Casimir bounds for Fe₆Mn₄ as a 10-site fragment of the triangular lattice

Sites 1, 2, 3, 8, 9, 10 are Fe³⁺ (s = 5/2); sites 4, 5, 6, 7 are Mn²⁺ (s = 5/2). H = Σ J Sᵢ·Sⱼ over 15 bonds (model values, cm⁻¹):
J = 40 on 1–3, 2–3, 8–9, 8–10
J = 4 on 2–5, 2–6, 3–6, 3–7, 4–8, 5–8, 5–9, 6–9
J = 2 on 4–5, 5–6, 6–7
Bound E₀, the lowest of its 6.0×10⁷ energies, by splitting H into solvable pieces.

Bounds are rounded outwards (lower ones down, upper ones up). Gaps, the slack and its shares come from the printed numbers.

If H is a sum of pieces, E₀ is at least the sum of their lowest eigenvalues. S(A) sums the spins on the sites A, so S(A)² = Σ s(s+1) + 2Σ Sᵢ·Sⱼ. Two such spins of sizes a and b, coupled to c (written a ⊗ b → c), have S(A)·S(B) = [c(c+1) − a(a+1) − b(b+1)]/2. Images are under (1 10)(2 9)(3 8)(4 7)(5 6).

Minimizing each bond, E₀ ≥ −4×40×(5/2)×(5/2 + 1) − 8×4×(5/2)×(5/2 + 1) − 3×2×(5/2)×(5/2 + 1) = −1732.5. That would need S₅·S(2,4,6,8,9) = −5×8.75 = −43.75, below its minimum −33.75.

A star is a site with some of its neighbours. A linear program shares the couplings among stars:
  2 S₅·S(2,4,8,9) ≥ −2×(5/2)×(10 + 1) = −55; likewise S₆·S(2,3,7,9)
  S₅·S(2,6,8,9) ≥ −(5/2)×(10 + 1) = −27.5; likewise S₆·S(2,3,5,9)
  4 S₃·S(1,2,7) ≥ −4×(5/2)×(15/2 + 1) = −85; likewise S₈·S(4,9,10)
  S₅·S(2,8,9) ≥ −(5/2)×(15/2 + 1) = −21.25; likewise S₆·S(2,3,9)
  36 S₃·S(1,2) ≥ −36×(5/2)×(5 + 1) = −540; likewise S₈·S(9,10)
Pairs in several pieces get their full J: 36 + 4 = 40 on 1–3, 2–3; 2 + 2×1 = 4 on 2–5, 2–6, 3–6; 2×1 = 2 on 5–6 (and pairs equivalent by symmetry). So E₀ ≥ −2×55 − 2×27.5 − 2×85 − 2×21.25 − 2×540 = −1457.5. No weights do better: ⟨Sᵢ·Sⱼ⟩ = −8.75 on 1–3, 2–5, 6–9, 8–10; −6.25 on 2–3, 2–6, 3–6, 3–7, 4–5, 4–8, 5–6, 5–8, 5–9, 6–7, 8–9 obeys all such inequalities at this energy. But it makes S(2,5,6)² = 26.25 + 2×(−8.75 − 2×6.25) = −16.25, below its minimum 0.75.

Adding triangles:
  1.5 S(2,3,6)² ≥ 1.5×(1/2)×(3/2) = 1.125; likewise S(5,8,9)²
  0.5 S(2,5,6)² ≥ 0.5×(1/2)×(3/2) = 0.375; likewise S(5,6,9)²
  37 S₃·S(1,2) ≥ −37×(5/2)×(5 + 1) = −555; likewise S₈·S(9,10)
  3 S₃·S(1,7) ≥ −3×(5/2)×(5 + 1) = −45; likewise S₈·S(4,10)
  0.5 S(3,6,7)² ≥ 0.5×(1/2)×(3/2) = 0.375; likewise S(4,5,8)²
  S₅·S(2,4) ≥ −(5/2)×(5 + 1) = −15; likewise S₆·S(7,9)
  2 S₂·S₅ ≥ −2×(5/2)×(5/2 + 1) = −17.5; likewise S₆·S₉
Pairs in several pieces get their full J: 37 + 3 = 40 on 1–3, 2–3; 2 + 2×1 = 4 on 2–5; 3 + 1 = 4 on 2–6, 3–6, 3–7; 2×1 = 2 on 4–5, 5–6 (and pairs equivalent by symmetry). Subtract the squares' s(s+1) terms, 15×8.75 = 131.25. So E₀ ≥ 2×1.125 + 2×0.375 − 2×555 − 2×45 + 2×0.375 − 2×15 − 2×17.5 − 131.25 = −1392.5. Bicliques such as S(2,6)·S(3,5) gain nothing.

S(A)², S(B)² and S(A)·S(B) commute, so mixed pieces are solvable too, bonded or not:
  4 S₃·S(1,2,6,7) + 0.7 S(1,2,6,7)² is least at 5/2 ⊗ 7 → 9/2: 4×(−20) + 0.7×56 = −40.8 [2 images]
  2.6 S₂·S(3,5,6) + 0.5 S(3,5,6)² is least at 5/2 ⊗ 13/2 → 4: 2.6×(−18.75) + 0.5×48.75 = −24.375 [2 images]
  −0.4 S₁·S(6,7) + 0.3 S(6,7)² is least at 5/2 ⊗ 1 → 7/2: −0.4×2.5 + 0.3×2 = −0.4 [2 images]
  1.4 S₂·S(3,5) − 0.5 S(3,5)² is least at 5/2 ⊗ 5 → 5/2: 1.4×(−15) − 0.5×30 = −36 [2 images]
  32 S₃·S(1,2) − 0.7 S(1,2)² is least at 5/2 ⊗ 5 → 5/2: 32×(−15) − 0.7×30 = −501 [2 images]
  −S₅·S(8,10) + 2 S(8,10)² is least at 5/2 ⊗ 0 → 5/2: 0 + 2×0 = 0 [2 images]
  −S₁·S₇ ≥ −(5/2)×(5/2) = −6.25; likewise S₄·S₁₀
  −1.4 S₂·S₇ ≥ −1.4×(5/2)×(5/2) = −8.75; likewise S₄·S₉
Pairs in several pieces get their full J: 1.4 − 1.4 = 0 on 1–2, 2–7; 32 + 2×4 = 40 on 1–3; 1.4 − 0.4 − 1 = 0 on 1–6, 1–7; 32 + 4 + 2.6 + 1.4 = 40 on 2–3; 2.6 + 1.4 = 4 on 2–5, 2–6; 1 − 1 = 0 on 3–5; 4 + 1 − 1 = 4 on 3–6; 1.4 + 0.6 = 2 on 4–5; 2×1 = 2 on 5–6 (and pairs equivalent by symmetry). Subtract the squares' s(s+1) terms, 13×8.75 = 113.75. So E₀ ≥ −2×40.8 − 2×24.375 − 2×0.4 − 2×36 − 2×501 − 2×6.25 − 2×8.75 − 113.75 = −1348.9.

Any state's mean energy bounds E₀ from above. A collinear state with 3, 5, 6, 8 down frustrates 3–6, 5–6, 5–8 and gives −4×250 − 6×25 − 2×12.5 + 12.5 + 2×25 = −1112.5. In a coupled state Sᵢ acts as gᵢS(A) (projection theorem), with g = 1 at first. Joining A to B adds the energy K times the product S(A)·S(B), where K = Σ J gᵢgⱼ over the bonds between them:
  Align S(1,2) to 5: g = 1/2.
  Align S(9,10) to 5: g = 1/2.
  S₈ with S(9,10), 5/2 ⊗ 5 → 5/2: product (8.75 − 8.75 − 30)/2 = −15, K = 2×40×(1/2) = 40, energy −600; g scales by (8.75 − 15)/8.75 = −5/7 and 12/7.
  S(1,2) with S₃, 5 ⊗ 5/2 → 5/2: product (8.75 − 30 − 8.75)/2 = −15, K = 2×40×(1/2) = 40, energy −600; g scales by (30 − 15)/8.75 = 12/7 and −5/7.
  S₄ with S(8,9,10), 5/2 ⊗ 5/2 → 5: product (30 − 8.75 − 8.75)/2 = 6.25, K = 4×(−5/7) = −20/7, energy −125/7; g scales by 1/2 and 1/2.
  S(1,2,3) with S(4,8,9,10), 5/2 ⊗ 5 → 15/2: product (63.75 − 8.75 − 30)/2 = 12.5, K = 0, energy 0; g scales by (8.75 + 12.5)/63.75 = 1/3 and 2/3.
  S(1,2,3,4,8,9,10) with S₅, 15/2 ⊗ 5/2 → 5: product (30 − 63.75 − 8.75)/2 = −21.25, K = 2×4×(2/7) + 2×(1/3) + 4×(−5/21) = 2, energy −42.5; g scales by (63.75 − 21.25)/30 = 17/12 and −5/12.
  S(1…5,8,9,10) with S₇, 5 ⊗ 5/2 → 15/2: product (63.75 − 30 − 8.75)/2 = 12.5, K = 4×(−85/252) = −85/63, energy −2125/126; g scales by (30 + 12.5)/63.75 = 2/3 and 1/3.
  S(1…5,7,8,9,10) with S₆, 15/2 ⊗ 5/2 → 5: product (30 − 63.75 − 8.75)/2 = −21.25, K = 2×4×(17/63) + 4×(−85/378) + 2×(−5/18) + 2×(1/3) = 37/27, energy −3145/108.
So E₀ ≤ −2×600 − 125/7 − 42.5 − 2125/126 − 3145/108 < −1306.3, with S = 5.

method | certified E₀ | relative gap to −1313.21
15 bonds | ≥ −1732.5 | 32%
+ 84 stars | ≥ −1457.5 | 11%
+ 6 triangles | ≥ −1392.5 | 6.0%
+ 5 bicliques | ≥ −1392.5 | 6.0%
16 pieces as above | ≥ −1348.9 | 2.7%
best mixed pieces found (0.8 s) | ≥ −1345.6 | 2.5%
SDP, ⟨O†O⟩ ≥ 0 for O linear in the spins (25 moments, <0.1 s) | ≥ −1557.8 | 19%
SDP, O quadratic (560 moments, 0.3 s) | ≥ −1313.92 | 0.054%
collinear | ≤ −1112.5 | 15%
coupled | ≤ −1306.3 | 0.53%
matrix-product state (80 multiplets kept, S = 5, 2 s) | ≤ −1313.21 | 0

Uncertified ⟨Sᵢ·Sⱼ⟩, averaged over images, in the matrix-product state (coupled state in brackets): −7.58 (−7.50) on 1–3, −7.37 (−7.50) on 2–3, −6.75 (−5.90) on 2–5, −5.20 (−5.90) on 2–6, 4.30 (4.92) on 3–6, −4.83 (−4.34) on 3–7, −6.94 (−7.08) on 4–5, 5.51 (5.90) on 5–6. The last split's slack, −1313.21 + 1348.9 = 35.69, divides among its pieces by how far their means in that state (from unrounded correlations) exceed their minima:
piece | mean | minimum | share with images
−S₅·S(8,10) + 2 S(8,10)² | 5.1 | 0 | 29%
4 S₃·S(1,2,6,7) + 0.7 S(1,2,6,7)² | −37.4 | −40.8 | 19%
2.6 S₂·S(3,5,6) + 0.5 S(3,5,6)² | −21.7 | −24.375 | 15%
1.4 S₂·S(3,5) − 0.5 S(3,5)² | −34.15 | −36 | 10%
32 S₃·S(1,2) − 0.7 S(1,2)² | −499.6 | −501 | 8%
−0.4 S₁·S(6,7) + 0.3 S(6,7)² | 0.9 | −0.4 | 7%
−1.4 S₂·S₇ | −7.6 | −8.75 | 6%
−S₁·S₇ | −5.28 | −6.25 | 5%
Rounding makes the shares total 99%.